Intermediate Hamiltonians for the Hellmann pseudopotential

In the continuum in three dimensions, H = −½∇² + V(r) in atomic units, with V(r) = −1/r + 20e^(−2r)/r. Bound the lowest level E with ℓ = 0 and with ℓ = 1, by splitting off a solvable Coulomb Hamiltonian H₀ and projecting the rest on N functions. Errors, in brackets, are relative to the binding energy.

Bounds are rounded outwards (lower ones down, upper ones up), and the Sturmians' κ and Z in the safe direction. Errors come from the printed numbers.

Write H = H₀ + W with W > 0. By Cauchy–Schwarz, W ≥ Σ|i⟩(B⁻¹)ᵢⱼ⟨j| for any N functions, where Bᵢⱼ = ⟨i|1/W|j⟩. Bazley takes H₀'s lowest eigenstates, so the levels are bounded below by those of an N×N matrix, but capped at the first level of H₀ that is left out. Ritz's upper bound uses ⟨i|W|j⟩ in place of B⁻¹. Integrals and eigenvalues are enclosed in interval arithmetic, and errors are measured from the middle of a validated node count's interval. The tables give that matrix's lowest eigenvalue, the cap, and the resulting bounds.

For ℓ = 0, −0.1638302 < E < −0.1638301, and the next level is between −0.06592 and −0.06591. The base potential −1.05/r leaves W = 0.05/r + 20e^(−2r)/r. H₀'s levels begin −0.55125, −441/3200 and −49/800, and its first two reduced radial functions are r e^(−21r/20) and (1 − 21r/40)r e^(−21r/40). In the first, ⟨1/W⟩ ≈ 5.41314, whose inverse 0.184736 replaces ⟨W⟩ = 3739701/672400 ≈ 5.56172. For N = 2, with normalized functions, B ≈ [[5.413143, −10.44345], [−10.44345, 109.1830]] and B⁻¹ ≈ [[0.226541, 0.0216688], [0.0216688, 0.0112316]].
N | matrix's lowest | cap | lower | Ritz | lower, next level
1 | −0.3665 | −441/3200 | −0.367 (124%) | 5.02 (3160%) | −0.1379 (109%)
2 | −0.3271 | −49/800 | −0.328 (100%) | −0.1571 (4.1%) | −0.1243 (89%)
3 | −0.3149 | −441/12800 | −0.315 (92%) | −0.1585 (3.3%) | −0.1222 (85%)
4 | −0.3098 | −0.02205 | −0.310 (89%) | −0.1590 (2.9%) | −0.1213 (84%)
6 | −0.3056 | −9/800 | −0.306 (87%) | −0.1594 (2.7%) | −0.1205 (83%)

The deeper base −4/r, tuned for N = 6, has the levels −8, −2 and −8/9. In its lowest state, ⟨1/W⟩ ≈ 0.0372860, whose inverse 26.8197 replaces ⟨W⟩ = 63.2. For N = 2, with normalized functions, B ≈ [[0.0372860, −0.0309116], [−0.0309116, 0.389412]] and B⁻¹ ≈ [[28.7090, 2.27893], [2.27893, 2.74888]].
N | matrix's lowest | cap | lower | Ritz | lower, next level
1 | 18.82 | −2 | −2.00 (1120%) | 55.2 (33800%) | −2.00 (2930%)
2 | 0.4920 | −8/9 | −0.889 (443%) | 1.74 (1160%) | −0.889 (1250%)
3 | −0.1378 | −0.5 | −0.500 (205%) | −0.117 (29%) | −0.500 (659%)
4 | −0.163587 | −0.32 | −0.320 (95%) | −0.16329 (0.33%) | −0.320 (385%)
6 | −0.1638472 | −8/49 | −0.163848 (0.011%) | −0.163800 (0.018%) | −0.1633 (148%)
The cap sets the lower bound on E at N = 1, 2, 3 and 4.

Bound Coulomb states are not complete, but the Sturmians Sₙ, which are r e^(−κr) times Laguerre polynomials orthonormal in the weight 1/r, are. With a base −Z/r, they make H₀ + ½κ² diagonal, with entries κ(n + 1) − Z for n = 0, 1, …. Projecting W on Sₙ/r then proves E ≥ −½κ² if that diagonal plus B⁻¹ is positive, and no omitted entry is negative. Any Z ≥ 1 keeps W positive, and Z is taken about as large as the omitted entries allow. The Ritz column uses its own κ, at which −½κ² is its result. For N = 1, κ = 0.586 and Z = 1.16 give the entries −0.574 and 0.012, and B⁻¹ ≈ 0.576247 lifts the first to 0.0022. For N = 2, κ = 0.5766 and Z = 1.72 give the entries −1.1434, −0.5668 and 0.0098. Then B ≈ [[0.653393, −0.418821], [−0.418821, 0.970344]], and the sum [[0.972460, 0.913250], [0.913250, 0.857940]] has determinant 0.00029.
N | κ | Z | lower | Sturmian Ritz | time
1 | 0.586 | 1.16 | −0.1717 (4.8%) | −0.029 (82%) | 60 ms
2 | 0.5766 | 1.72 | −0.1663 (1.5%) | −0.1551 (5.3%) | 0.2 s
3 | 0.5744 | 2.2 | −0.1650 (0.71%) | −0.1579 (3.6%) | 0.2 s
4 | 0.57302 | 2.8 | −0.16418 (0.21%) | −0.1611 (1.7%) | 0.4 s
6 | 0.572484 | 4 | −0.163869 (0.024%) | −0.16358 (0.15%) | 0.6 s
From below, these Sturmians don't beat the best result with six bound states.

For ℓ = 1, −0.1060544 < E < −0.1060543, and the next level is between −0.04921 and −0.04920. With the base −1.05/r, H₀'s levels begin −441/3200, −49/800 and −441/12800, and its first two reduced radial functions are r²e^(−21r/40) and (1 − 7r/40)r²e^(−7r/20). In the first, ⟨1/W⟩ ≈ 83.4092, whose inverse 0.0119891 replaces ⟨W⟩ ≈ 0.0868674. For N = 2, with normalized functions, B ≈ [[83.4092, −39.2865], [−39.2865, 235.368]] and B⁻¹ ≈ [[0.0130121, 0.00217191], [0.00217191, 0.00461119]].
N | matrix's lowest | cap | lower | Ritz | lower, next level
1 | −0.1258 | −49/800 | −0.126 (19%) | −0.050 (53%) | −0.0613 (25%)
2 | −0.1249 | −441/12800 | −0.125 (18%) | −0.087 (18%) | −0.0566 (15%)
3 | −0.1245 | −0.02205 | −0.125 (18%) | −0.089 (16%) | −0.0563 (14%)
4 | −0.1244 | −49/3200 | −0.125 (18%) | −0.090 (15%) | −0.0562 (14%)
6 | −0.1242 | −441/51200 | −0.125 (18%) | −0.091 (14%) | −0.0561 (14%)

The deeper base −2.8/r, tuned for N = 6, has the levels −0.98, −98/225 and −0.245. In its lowest state, ⟨1/W⟩ ≈ 0.770320, whose inverse 1.29816 replaces ⟨W⟩ = 746767/259200 ≈ 2.88105. For N = 2, with normalized functions, B ≈ [[0.770320, −0.419473], [−0.419473, 2.43889]] and B⁻¹ ≈ [[1.43231, 0.246348], [0.246348, 0.452393]].
N | matrix's lowest | cap | lower | Ritz | lower, next level
1 | 0.3182 | −98/225 | −0.436 (311%) | 1.91 (1900%) | −0.436 (786%)
2 | −0.0942 | −0.245 | −0.245 (131%) | −0.082 (23%) | −0.245 (398%)
3 | −0.1060343 | −0.1568 | −0.157 (48%) | −0.10595 (0.098%) | −0.157 (219%)
4 | −0.1060686 | −49/450 | −0.1089 (2.7%) | −0.106019 (0.033%) | −0.1089 (121%)
6 | −0.1060684 | −49/800 | −0.106069 (0.014%) | −0.106030 (0.023%) | −0.0613 (25%)
The cap sets the lower bound on E at N = 1, 2, 3 and 4.

With Sturmians, the entries are κ(n + 2) − Z. For N = 1, κ = 0.4668 and Z = 1.39 give the entries −0.4564 and 0.0104, and B⁻¹ ≈ 0.456430 lifts the first to 0.000030. For N = 2, κ = 0.462 and Z = 1.84 give the entries −0.916, −0.454 and 0.008. Then B ≈ [[1.0764873, −0.13398229], [−0.13398229, 1.0202560]], and the sum [[0.0283830, 0.124018], [0.124018, 0.542433]] has determinant 0.000015.
N | κ | Z | lower | Sturmian Ritz | time
1 | 0.4668 | 1.39 | −0.1090 (2.8%) | −0.089 (16%) | 40 ms
2 | 0.462 | 1.84 | −0.10673 (0.64%) | −0.1021 (3.7%) | 0.1 s
3 | 0.46093 | 2.3 | −0.10623 (0.17%) | −0.1048 (1.2%) | 0.2 s
4 | 0.46071 | 2.7 | −0.106127 (0.069%) | −0.10570 (0.33%) | 0.4 s
6 | 0.460606 | 3.6 | −0.106079 (0.023%) | −0.105984 (0.066%) | 0.7 s
From below, these Sturmians don't beat the best result with six bound states.